Frustrating spins 1 on a 9-site fragment of the face-centred cubic lattice

All 9 sites have spin s = 1. H = Σ J Sᵢ·Sⱼ over 18 bonds:
J = 1 on 1–2, 1–3, 2–6, 3–5, 3–6, 4–7, 4–8, 5–8, 7–9, 8–9
J = x on 1–4, 1–5, 1–6, 4–5, 4–9, 5–6, 5–9, 6–9
As x rises from 0, bound the first point x* at which the ground state's total spin changes.

Bounds are rounded outwards (lower ones down, upper ones up), and the intercepts and slopes of the states' lines are rounded up. Percentages come from the printed bounds.

Write H = A + xB. For x ≤ 0, Lieb–Mattis applies to the sublattices {1,4,5,6,9} and {2,3,7,8}, of spins 5×1 = 5 and 4×1 = 4, so S = 1. Let E be the lowest energy with S = 1, and F that of the other 9 sectors. Certified diagonalization (0.5 s) gives, at x = 0:
S | multiplets | energy ≥ | slope ⟨B⟩ ≤
0 | 232 | −12.911 | 2.552
1 | 603 | −13.615 | 6.197
2 | 750 | −12.393 | 6.740
3 | 672 | −10.808 | 6.631
4 | 468 | −8.597 | 7.162
The 5 sectors left out have energy ≥ −6.001.

Split B into solvable pieces, with S(…) summing spins:
  0.5 S(1,9)·S(4,6) ≥ −0.5×2×(2 + 1) = −3
  0.25 S(1,4,5)² ≥ 0; likewise S(5,6,9)²
  0.25 S(1,5,6)² ≥ 0; likewise S(4,5,9)²
Pairs in several pieces get their full J: 2×0.5 = 1 on 1–4, 1–5, 1–6 (and pairs equivalent by symmetry). Subtract the squares' s(s+1) terms, 3×2 = 6. So B ≥ −3 − 6 = −9. By Weyl, F ≥ −12.911 − 9x while E's state at x = 0 gives E ≤ −13.614 + 6.197x, so x* ≥ 0.703/15.197 ≥ 0.0462.

E and F are concave, so they lie above their chords and below their states' lines ⟨A⟩ + x⟨B⟩. The spin holds while one of E's lines is under F's chords, and has changed once one of F's lines is under E's chords. A coarse scan first finds the spin changed at x = 0.5, so start there.
x = 0.5: E ≥ −11.72 with line −11.971 + 0.504x, and F ≥ −12.262 (S = 0) with line −12.214 − 0.094x.
  −13.614 + 6.197x minus F's chord is −0.703 at 0 and 1.7465 at 0.5, so x* ≥ 0.5×0.703/2.4495 ≥ 0.14.
  −12.214 − 0.094x minus E's chord is 1.401 at 0 and −0.541 at 0.5, so x* ≤ 0.5×1.401/1.942 ≤ 0.37.
x = 0.3: E ≥ −12.096 with line −13.109 + 3.381x, and F ≥ −12.356 (S = 0) with line −12.671 + 1.051x.
  −13.614 + 6.197x minus F's chord is −0.703 at 0 and 0.6011 at 0.3, so x* ≥ 0.3×0.703/1.3041 ≥ 0.161.
  −12.671 + 1.051x minus E's chord is 0.944 at 0 and −0.2597 at 0.3, so x* ≤ 0.3×0.944/1.2037 ≤ 0.236.
x = 0.2: E ≥ −12.503 with line −13.443 + 4.703x, and F ≥ −12.49 (S = 0) with line −12.811 + 1.612x.
  [0, 0.2] is safe: at worst, at 0.2, −12.502 < −12.490.
  −13.443 + 4.703x minus F's chord is −0.0124 at 0.2 and 0.3239 at 0.3, so x* ≥ 0.2 + 0.1×0.0124/0.3363 ≥ 0.2036.
  −12.811 + 1.612x minus E's chord is 0.0144 at 0.2 and −0.2314 at 0.3, so x* ≤ 0.2 + 0.1×0.0144/0.2458 ≤ 0.2059.
x = 0.207: E ≥ −12.4702 with line −13.4272 + 4.6236x, and F ≥ −12.4783 (S = 0) with line −12.8039 + 1.5739x.
  −13.4272 + 4.6236x minus F's chord is −0.01248 at 0.2 and 0.0081852 at 0.207, so x* ≥ 0.2 + 0.007×0.01248/0.0206652 ≥ 0.2042.
  −12.8039 + 1.5739x minus E's chord is 0.01388 at 0.2 and −0.0079027 at 0.207, so x* ≤ 0.2 + 0.007×0.01388/0.0217827 ≤ 0.2045.

So 0.2042 ≤ x* ≤ 0.2045. The width is 0.15% of the lower end, and Weyl's bound reached 23% of that end. To first order in x, S = 0 would cross at (−12.911 + 13.615)/(6.197 − 2.552) ≈ 0.193. Classical spins start to cant near 0.111. Further diagonalization finds a ground state with S = 0 at x = 0.205, 0.5, 1, 1.5, 2, 3, 5 and 10.